One electron on the bare nuclei of C₄H₆Si (SMILES C#C/C=C/[SiH3])

The 11 nuclei of C₄H₆Si are fixed by this idealized Z-matrix, in bohr and degrees:
C1
C2 C1 2.25
C3 C2 2.7 C1 180
C4 C3 2.55 C2 121
Si5 C4 3.45 C3 126 C2 180
H6 C1 2 C2 180
H7 C3 2.05 C2 117 C4 180
H8 C4 2.05 C3 121 C2 0
H9 Si5 2.8 C4 110 C3 −120
H10 Si5 2.8 C4 110 C3 120
H11 Si5 2.8 C4 110 C3 0
One nonrelativistic electron in ℝ³ has H = −½Δ − Σ Zᵢ/rᵢ in atomic units. We enclose the deepest levels of this ion, C₄H₆Si⁴³⁺.

Bounds are rounded outwards (lower ones down, upper ones up). Percentages come from the printed numbers.

Near a nucleus Z, the other 10 attract by Φ + U₁ + U₂ + …, where the multipole Uₗ has the angular mean square (Mₗrˡ)²/(2l+1), so M₁ is the field. Its 1s level should be near e = −Z²/2 − Φ. Distances are shown rounded, but all sums use them unrounded.
Si5: Φ = 6/10.0 + 6/7.85 + 6/5.36 + 6/3.45 + 1/12.0 + 1/5.76 + 1/4.65 + 3×1/2.8 ≈ 5.765, so e ≈ −103.765. The fields, 0.50 from C4, 0.21 from C3, 0.13 from H9, 0.13 from H10 and 6 more, combine to M₁ = 0.799; M₂ = 0.162 and M₃ = 0.077.

Cutting space into disjoint balls and their exterior, with Neumann conditions, lowers every level. For a nucleus alone in a ball of radius d, the slopes of hydrogen's regular s and p solutions at Zd give floors, in units of Z²: Si (d = 1) has its first two levels above −0.501×196 and −0.127×196; C (d = 0.7) has no level under −0.522×36; H (d = 0.6) has no level under −2.557. In Si5's ball the others attract by at most Σ Z/(distance − 1) ≈ 6/9.01 + 6/6.85 + 6/4.36 + 6/2.45 + 1/11.0 + 1/4.76 + 1/3.65 + 3×1/1.8, which rounds up to 7.7. The exterior's potential is harmonic, so it is lowest on some ball's surface. For each ball, here are that attraction, the floors under its first two levels, and the floor under the potential on its surface.
ball | others | first | second | surface
C1 | 9.3 | −28.1 | – | −17.9
C2 | 11.6 | −30.4 | – | −20.2
C3 | 12.4 | −31.2 | – | −21.0
C4 | 12.8 | −31.6 | – | −21.4
Si5 | 7.7 | −105.9 | −32.6 | −21.7
H8 (the worst H) | 12.6 | −15.2 | – | −14.3
So at most one level lies under ρ = −32.6, set by Si5's second level, and the ground energy is at least −105.9, against −968 for the united atom. The balls tried give no ρ a full hartree above the 1s levels of C, so those aren't enclosed.

With that count, Temple's lower bound lies about σ²/(−32.6 − e) under the energy of a trial function with variance σ². A plain 1s has σ² ≈ M₁²/Z² + 9M₂²/2Z⁴ + 45M₃²/Z⁶. The factor 1 + Σ Uₗ(1/(lZ²) + r/((l+1)Z)), over l ≤ L, cancels those multipoles and gains about 9M₁²/4Z⁴ + 15M₂²/2Z⁶ + 525M₃²/8Z⁸.
Si5: σ² ≈ 0.799²/196 + 0.162²/8537 + 0.077²/167323 ≈ 0.0033, and with every remainder bounded it is at most 0.0033, costing 0.0033/71.2 = 4.6×10⁻⁵. Polarizing gains 3.7×10⁻⁵ + 2.6×10⁻⁸ + 2.6×10⁻¹⁰, and leaves σ² ≤ 3.4×10⁻⁶, 4.8×10⁻⁸, 1.1×10⁻⁸ for L = 1, 2, 3.

Temple's and Ritz's bounds take 0.1 s of interval arithmetic. The table has the level's enclosure without polarization, its widths before rounding as L grows, and the best enclosure.
level | near | L=0 | widths at L=1, 2, 3 | best | width/Φ
1 | Si5 | [−103.764948, −103.764901] | 5×10⁻⁸, 7×10⁻¹⁰, 1×10⁻¹⁰ | [−103.764938610, −103.764938609] | 2×10⁻⁸%

To more digits Si5's e is in [−103.7649012, −103.7649011], so level 1 lies between 3.74×10⁻⁵ and 3.76×10⁻⁵ below it. The balls' −105.9 was 2.1% too low.